Ising model on the tetragonal hyperhoneycomb net, with J₁, J₁′, J₂′ and J₂″

The infinite tetragonal hyperhoneycomb net has sites (0,1,−1), (0,0,0), (0,0,2), (1,0,3), repeated with periods (2,0,0), (0,2,0) and (1,1,6), with metric R² = 3x² + 3y² + z². Each site has a spin σ = ±1, and H = Σ J σᵢσⱼ, counting each pair once, with couplings labelled by symmetry class.

class | R² | example | pairs per site
1 | 4 | (0,1,−1) to (0,0,0), Δz = ±1 | 1
1′ | 4 | (0,0,0) to (0,0,2), Δz = ±2 | 1/2
2′ | 12 | (0,0,0) to (0,2,0), ends share 1 class-1 neighbour | 1
2″ | 12 | (0,0,0) to (2,0,0) | 1

Bound the ground-state energy per site, E₀, for (J₁, J₁′, J₂′, J₂″) = (3, 1, 2, −2), (3, −1, 1, 1), (−5, −2, 1, 1) and (−5, −4, 1, 1).

With spatial averages C = ⟨σᵢσⱼ⟩, the energy per site is E = J₁C₁ + (1/2)J₁′C₁′ + J₂′C₂′ + J₂″C₂″. An inequality that holds in every state of a small cluster can be averaged over all the cluster's symmetry images. That makes it a linear constraint on these moments in any configuration, periodic or not. Below, a, b, c, … are the values on a cluster's sites, in order, and brackets give the classes of their pairs. Each step adds a constraint that the last optimum violates, and minimizes E again. The steps were picked from a wider search, with the final certificate known.

For (3, 1, 2, −2), E = 3C₁ + (1/2)C₁′ + 2C₂′ − 2C₂″. Term by term, E ≥ −15/2 at the moments (C₁, C₁′, C₂′, C₂″) = (−1, −1, −1, 1).
On the triangle a (0,1,−1), b (0,0,0), c (0,2,0) [ab, ac in class 1; bc in 2′], ⟨(a+b+c)²⟩ = 3 + 4C₁ + 2C₂′ ≥ 1, as the sum is odd, so L₁ = 1 + 2C₁ + C₂′ ≥ 0. It was −2 at the last optimum; now linear programming gives E ≥ −9/2 at (0, −1, −1, 1).
On the rectangle a (2,0,0), b (0,0,0), c (0,0,2), d (2,0,2) [bc, da in 1′; cd in 2′; ab in 2″], one of a = b, b ≠ c, c ≠ d, d ≠ a must fail. Their failure rates obey (1 − C₂″)/2 + 2(1 + C₁′)/2 + (1 + C₂′)/2 ≥ 1, or L₂ = 2 + 2C₁′ + C₂′ − C₂″ ≥ 0. It was −2; now E ≥ −4 at (0, 0, −1, 1).
The certificate is E + 4 = (3/2)L₁ + (1/4)L₂ + (1/4)(1 + C₂′) + (7/4)(1 − C₂″), in which no term is negative. From above, a search of periodic cells suggests σ = −1 only at (0,0,0), (2,0,0), (0,0,2), (0,2,2), (3,0,3), (3,2,3), (1,0,5), (3,0,5), with periods (1,1,6), (4,0,0), (0,4,0) (16-site cell). Per cell 8 of 16, 4 of 8, 16 of 16 and 0 of 16 pairs are antiparallel, which matches the optimum, so E₀ = −4.
Relative to the ordering energy (a uniformly random configuration’s energy minus this one’s), 4, the gap went 88%, 13%, 0, and dropping one constraint reopens it to 75% (L₁) or 13% (L₂). For general couplings the multipliers are J₁/2 on L₁, J₁′/4 on L₂, (4J₂′ − 2J₁ − J₁′)/4 on (1 + C₂′) and (−J₁′ − 4J₂″)/4 on (1 − C₂″). Varying J₂″ alone, the proof holds for J₂″ ≤ −1/4. Above −1/4 the structure is beaten by σ = −1 only where x + y + z ≡ 0 mod 4 (8-site cell), with moments (0, −1, −1, −1).

For (3, −1, 1, 1), E = 3C₁ − (1/2)C₁′ + C₂′ + C₂″. With L₁ and L₂, E ≥ −7/2 at (−1, 1, 1, −1).
On the rectangle a (2,0,0), b (2,0,2), c (0,0,2), d (0,0,0) [ab, cd in 1′; bc in 2′; da in 2″], one of a = b, b = c, c = d, d ≠ a must fail. Their failure rates obey 2(1 − C₁′)/2 + (1 − C₂′)/2 + (1 + C₂″)/2 ≥ 1, or L₃ = 2 − 2C₁′ − C₂′ + C₂″ ≥ 0. It was −2; now E ≥ −3 at (−1, 0, 1, −1).
The certificate is E + 3 = (5/4)L₁ + (1/4)L₃ + (1/2)(1 + C₁) + (3/4)(1 + C₂″). Take σ = −1 only at (2,1,−1), (0,0,0), (0,2,0), (0,0,2), (2,0,2), (1,2,3), (3,2,3), (3,0,5), with periods (1,1,6), (4,0,0), (0,4,0) (16-site cell). Per cell 16 of 16, 4 of 8, 0 of 16 and 16 of 16 pairs are antiparallel, which matches the optimum, so E₀ = −3.
Relative to the ordering energy, 3, the gap went 17%, 0, and dropping one constraint reopens it to 83% (L₁) or 17% (L₃). As C₂′ = 1 + L₁ − 2(1 + C₁), and C₂′ ≤ 1 always, any configuration within ε of E₀ has 1 − 4ε ≤ C₂′ ≤ 1.

For (−5, −2, 1, 1), E = −5C₁ − C₁′ + C₂′ + C₂″. With L₁ to L₃, E ≥ −8 at (1, 1, −1, −1).
On the sites of L₁, (b+c−a)² ≥ 1 gives L₄ = 1 − 2C₁ + C₂′ ≥ 0. It was −2; now E ≥ −5 at (1, 0, 1, −1).
The certificate is E + 5 = (1/2)L₃ + (3/2)L₄ + 2(1 − C₁) + (1/2)(1 + C₂″). Take σ = −1 only at (0,1,−1), (0,0,0), (0,2,0), (0,0,2), (2,0,2), (1,0,3), (3,0,3), (1,0,5), with periods (1,1,6), (4,0,0), (0,4,0) (16-site cell). Per cell 0 of 16, 4 of 8, 0 of 16 and 16 of 16 pairs are antiparallel, which matches the optimum, so E₀ = −5.
Relative to the ordering energy, 5, the gap went 60%, 0, and dropping one constraint reopens it to 20% (L₃) or 60% (L₄). The simpler choice of σ = +1 everywhere has moments (1, 1, 1, 1), so the certificate's nonzero term is 1 + C₂″ = 2, and it lies (1/2)·2 = 1 above the lower bound.

For (−5, −4, 1, 1), E = −5C₁ − 2C₁′ + C₂′ + C₂″. With L₁ to L₄, E ≥ −5 at (1, 1, 1, 1).
The certificate is E + 5 = L₃ + 2L₄ + (1 − C₁). Take σ = +1 everywhere. Per cell 0 of 4, 0 of 2, 0 of 4 and 0 of 4 pairs are antiparallel, which matches the optimum, so E₀ = −5.
Relative to the ordering energy, 5, dropping one constraint reopens the gap to 40% (L₃) or 80% (L₄). For general couplings the multipliers are J₂″ on L₃, J₂′ + J₂″ on L₄, −J₁ − 2J₂′ − 2J₂″ on (1 − C₁) and (−J₁′ − 4J₂″)/2 on (1 − C₁′). Varying J₂′ alone, the proof holds for −1 ≤ J₂′ ≤ 3/2. Above 3/2 the structure is beaten by σ = −1 only where x − y ≡ 0, 3 mod 4 (8-site cell), with moments (0, 1, −1, −1).

The searches whose results were kept took 0.01 s, with candidate clusters and inequalities already listed.